Pairing of 21 active neutrons in orbits of a spherical Nilsson potential: quasi-spin bounds

Above a frozen core, the model keeps five levels (0i13/2, 1f5/2, 2p1/2, 1g9/2, 0i11/2) at ε = 0, 0.7, 1.4, 4.7, 6.2 MeV, with room for 7, 3, 1, 5, 6 time-reversed pairs. Of the 21 neutrons, one in 1f5/2 stays unpaired (seniority 1), and its fixed energy 0.7 is left out. With p_j pairs in level j, and S₊ = Σ S_j₊ creating a pair in any state,
H = 1.4 p₂ + 2.8 p₃ + 9.4 p₄ + 12.4 p₅ − G S₊S₋, G = 0.15 MeV.
Bound the lowest energy E in this sector.

Bounds are rounded outwards (lower ones down, upper ones up), and the terms that go into them to the safe side. Gaps come from the printed numbers, unless stated otherwise.

Blocking leaves Ω = 7, 2, 1, 5, 6 places for 10 pairs. The levels are quasi-spins 7/2, 1, 1/2, 5/2, 3, with S_j₊S_j₋ = p_j(Ω_j − p_j + 1). The Fermi sea p = (7, 2, 1, 0, 0) gives E ≤ 5.6 − 0.15·(7·1 + 2·1 + 1·1) = 4.1. The total quasi-spin is ≤ 21/2, so its Casimir gives S₊S₋ ≤ 10·12 = 120 and E ≥ 5.6 − 0.15·120 = −12.4. The state φ that attains 120 fills each level to 10/21, and has energy (10/21)·127 − 18 ≤ 42.477.

Schur complement. The state φ draws 10 of 21 places without replacement, so its energy variance is (10·11/20)·[1376.12/21 − (127/21)²] ≤ 159.2571. Orthogonal to φ the quasi-spin is ≤ 19/2, so S₊S₋ ≤ 9·11 and H ≥ 5.6 − 0.15·99 = −9.25. With φ's energy rounded down, the lower root of (42.4761 − E)(−9.25 − E) = 159.2571 gives E ≥ −12.165.

Cauchy–Schwarz. Here the hole ordering S₊S₋ = S₋S₊ − 1 does better. With weights w = 0.127, 0.044, 0.028, 0.391, 0.41 of sum 1, S₋S₊ ≤ Σ S_j₋S_j₊/w_j, so H ≥ Σ f_j(p_j) + 0.15 with convex f_j:
f₁ = −(0.15/0.127)(p + 1)(7 − p), increments −5.906, −3.543, −1.181, 1.181, 3.543, 5.906, 8.268
f₂ = 1.4 p − (0.15/0.044)(p + 1)(2 − p), increments 1.400, 8.218
f₃ = 2.8 p − (0.15/0.028)(p + 1)(1 − p), increments 8.157
f₄ = 9.4 p − (0.15/0.391)(p + 1)(5 − p), increments 8.249, 9.016, 9.784, 10.551, 11.318
f₅ = 12.4 p − (0.15/0.41)(p + 1)(6 − p), increments 10.937, 11.668, 12.400, 13.132, 13.863, 14.595
The 10 smallest increments end at 8.249 (next: 8.268) and give p = (6, 2, 1, 1, 0), so E ≥ −8.2678 + 2.8 + 2.8 + 6.3309 − 2.1952 + 0.15 ≥ 1.617.

Two-level pieces. Write H as a sum of four pieces, each with one step of the spectrum and a share of G, so that E is at least the sum of their minima. With q pairs above level k, a piece is tridiagonal in q, for two quasi-spins that Perron–Frobenius makes maximal.
k | piece | quasi-spins | q | lowest ≥
1 | 1.4 q − 0.00015 S₊S₋ | 7/2, 7 | 3 to 10 | 4.1935
2 | 1.4 q − 0.00645 S₊S₋ | 9/2, 6 | 1 to 10 | 1.2581
3 | 6.6 q − 0.14325 S₊S₋ | 5, 11/2 | 0 to 10 | −2.0634
4 | 3 q − 0.00015 S₊S₋ | 15/2, 3 | 0 to 6 | −0.0091
Piece 1 has diagonal (4.19355, 5.5916, 6.99025, 8.3895, 9.78935, 11.1898, 12.59085, 13.9925) and off-diagonal −0.00015·(√308, √600, √810, √896, √840, √648, √350). Shifted by −4.1935, its pivots are 5.00×10⁻⁵, 1.26, 2.80, 4.20, 5.60, 7.00, 8.40, 9.8 > 0.
Piece 4 has diagonal (−0.009, 2.98965, 5.9889, 8.98875, 11.9892, 14.99025, 17.9919) and off-diagonal −0.00015·(√360, √630, √768, √756, √600, √330). Shifted by 0.0091, its pivots are 0.000100, 2.92, 6.00, 9.00, 12.0, 15.0, 18 > 0.
Summing all four, E ≥ 3.379.

Pair vibrations (RPA). Close the lowest three levels, with ten pairs and energy 5.6. Let b = S_j₋/√Ω_j above and S_j₊/√Ω_j below. Then b†b is at most the number of excitations and [b, b†] ≤ 1, so Bogoliubov's sum of squares for true bosons, if stable, still bounds H from below. The modes solve
7/z + 2/(z − 1.4) + 1/(z − 2.8) + 5/(9.4 − z) + 6/(12.4 − z) = 1/0.15.
At z = 3.2973 the left side is at most 2.12295 + 1.05413 + 2.01086 + 0.81931 + 0.65915 < 1/0.15, so this chemical potential is stable, and the roots below that are ≤ 0.7614, 2.0198 and 3.2973. Their shifts from the closed levels give the zero-point energy, so E ≥ 5.6 − (0.7614 − 0) − (2.0198 − 1.4) − (3.2973 − 2.8) ≥ 3.7215.

The projected BCS state (S₁₊ + 0.85 S₂₊ + 0.7 S₃₊ + 0.023 S₄₊ + 0.017 S₅₊)¹⁰|blocked⟩/10! has a squared norm of about 0.269, the t¹⁰ coefficient of (1 + t)⁷ (1 + 0.7225 t)² (1 + 0.49 t) (1 + 0.000529 t)⁵ (1 + 0.000289 t)⁶. It has ⟨p⟩ ≈ 6.97, 1.99, 0.991, 0.0303, 0.0199 and, from unrounded values, Σ 2ε_j⟨p_j⟩ ≤ 6.09055 and ⟨S₊S₋⟩ ≥ 15.56594, so E ≤ 6.09055 − 0.15·15.56594 ≤ 3.7557. Barta's least and greatest local energies Hψ/ψ for a converged ψ > 0 (209 components, 20 ms) give 3.7493 ≤ E ≤ 3.7494, with ⟨p⟩ ≈ 6.97, 1.99, 0.991, 0.0332, 0.0200. That upper bound is a gain of 0.3506 MeV on the sea, of which this projected state misses 1.8%.

The column G = 0.15 gives the gap from each lower bound above to 3.7494, as a share of that gain. The other two use their own gains, and retuned, unrounded bounds.
method | G = 0.0375 | G = 0.15 | G = 0.6 | time
Casimir | 25019% | 4606% | 179% | <1 ms
Schur | 37270% | 4539% | 140% | <1 ms
Cauchy–Schwarz | 2634% | 608% | 90% | 50 ms
two-level pieces | 61% | 106% | 12% | 0.2 s
bosons | 0.91% | 8.0% | 79% | 90 ms